37 particles with the inverse-cube repulsion 1/r³ in a periodic 2D cell

37 identical classical particles lie in a periodic cell of area 37, which is a 60° rhombus. They and their images interact by v(r) = 1/r³. Enclose e₀, the least value of the energy per particle e.

Bounds, including the one on the difference from the infinite crystal, are rounded outwards (lower ones down, upper ones up). Gaps come from the printed bounds.

The edges are 6.536, 6.536, and the wave exp(2πik·x) with indices (n₁ n₂) has k² = q/32.043, where q = n₁² + n₂² − n₁n₂. Take Ewald's split v = s + w with s = ∫ exp(−τr²) τ^(1/2) dτ/Γ(3/2) over τ > π, and let a hat denote the Fourier transform. Then e = b + ½ Σ s(r) + ½ Σ m ŵ(k). The first sum is over a particle's partners and images, averaged over particles, and the second over k ≠ 0, with m = |Σ exp(2πik·x)|²/1369. The constant is b = [ŵ(0) − w(0)]/2 = 4.1887902. Both sums are nonnegative, so e₀ ≥ 4.188.

A Bravais lattice fits if its reciprocal basis has integer indices with determinant ±37. The best found are:
basis | q | first three r (partners) | ½ Σ s | ½ Σ m ŵ | e, at most
(4 7) (3 −4) | 37, 37 | 1.075 (6), 1.861 (6), 2.149 (6) | 0.1552408 | 0.1023416 | 4.4463726
(1 6) (7 5) | 31, 39 | 0.984 (2), 1.103 (2), 1.158 (2) | 0.17791 | 0.11403 | 4.4808
(1 5) (8 3) | 21, 49 | 0.81 (2), 1.237 (2), 1.446 (2) | 0.483 | 0.258 | 4.930
(5 3) (1 8) | 19, 57 | 0.77 (2), 1.334 (2), 1.38 (2) | 0.649 | 0.328 | 5.166
None of 304 numerical descents beats the first.

Following Delsarte and Yudin, move a function g(x) = Σ g_k cos(2πk·x)/37 from the first sum to the second. Both stay nonnegative if g lies below s summed over images and g_k ≥ −ŵ(k), and the bound rises by [g₀ − g(0)]/2. Linear programs find g, and Taylor bounds on boxes prove the inequality. Gaps are relative to the 0.258 between b and the upper bound. Unused waves have g_k = 0, so their ½ Σ m ŵ is dropped, which is listed for the best trial on the same scale. The relaxed (dual) optimum can give an unused wave an impossible m ≤ −0.002, and the first with k² < 5.5 is named.
q up to | waves | lower bound | gap | dropped | violated | seconds
9 | 36 | 4.217 | 89% | 40% | m(4 2) = −0.24 | 0.2
21 | 84 | 4.325 | 47% | 40% | m(5 5) = −0.35 | 0.2
31 | 120 | 4.340 | 41% | 40% | m(7 7) = −0.081 | 0.2
67 | 252 | 4.44465 | 0.67% | under 0.1% | m(9 8) = −0.12 | 0.3 (second of two passes)
103 | 378 | 4.4463399 | 0.013% | under 0.1% | – | 0.5 (second of two passes)
157 | 582 | 4.4463690 | 0.0014% | under 0.1% | – | 1.1
So 4.4463690 ≤ e₀ ≤ 4.4463726. The smallest gaps also reflect the solver's tolerance, which tightens from row to row.

Some waves of the best certificate, with m averaged over those related by symmetry (uncertified; 0 means zero within the solvers' tolerance):
indices | number | q | k | ŵ | ŵ + g_k | m, relaxed | m, trial
(1 1) | 6 | 1 | 0.177 | 6.80 | 7.41 | 0 | 0
(2 1) | 6 | 3 | 0.306 | 4.01 | 4.45 | 0 | 0
(2 2) | 6 | 4 | 0.353 | 3.25 | 3.61 | 0 | 0
(4 2) | 6 | 12 | 0.612 | 0.854 | 0.862 | 0 | 0
(4 3) | 12 | 13 | 0.637 | 0.738 | 0.724 | 0 | 0
(4 4) | 6 | 16 | 0.707 | 0.483 | 0.425 | 0 | 0
(5 3) | 12 | 19 | 0.770 | 0.322 | 0.238 | 0 | 0
(5 4) | 12 | 21 | 0.810 | 0.247 | 0.158 | 0 | 0
(5 5) | 6 | 25 | 0.883 | 0.148 | 0.0631 | 0 | 0
(6 3) | 6 | 27 | 0.918 | 0.115 | 0.0336 | 0 | 0
(6 4) | 12 | 28 | 0.935 | 0.102 | 0.024 | 0 | 0
(6 5) | 12 | 31 | 0.984 | 0.0702 | 0.0070 | 0 | 0
(6 6) | 6 | 36 | 1.060 | 0.0384 | 3.0×10⁻⁷ | 0 | 0
(7 4) | 12 | 37 | 1.075 | 0.0341 | 0 | 0.50 | 0.50
(7 5) | 12 | 39 | 1.103 | 0.0269 | 5.9×10⁻⁷ | 0 | 0
(7 6) | 12 | 43 | 1.158 | 0.0168 | 0.0034 | 0 | 0
(8 4) | 6 | 48 | 1.224 | 0.00945 | 0.0092 | 0 | 0
(7 7) | 6 | 49 | 1.237 | 0.00843 | 0.0084 | 0 | 0
(8 5) | 12 | 49 | 1.237 | 0.00843 | 0.011 | 0 | 0
(8 6) | 12 | 52 | 1.274 | 0.00598 | 0.012 | 0 | 0

The infinite triangular crystal has e = 4.4463726. The trial matches that, and nothing in this cell is more than 3.6×10⁻⁶ lower.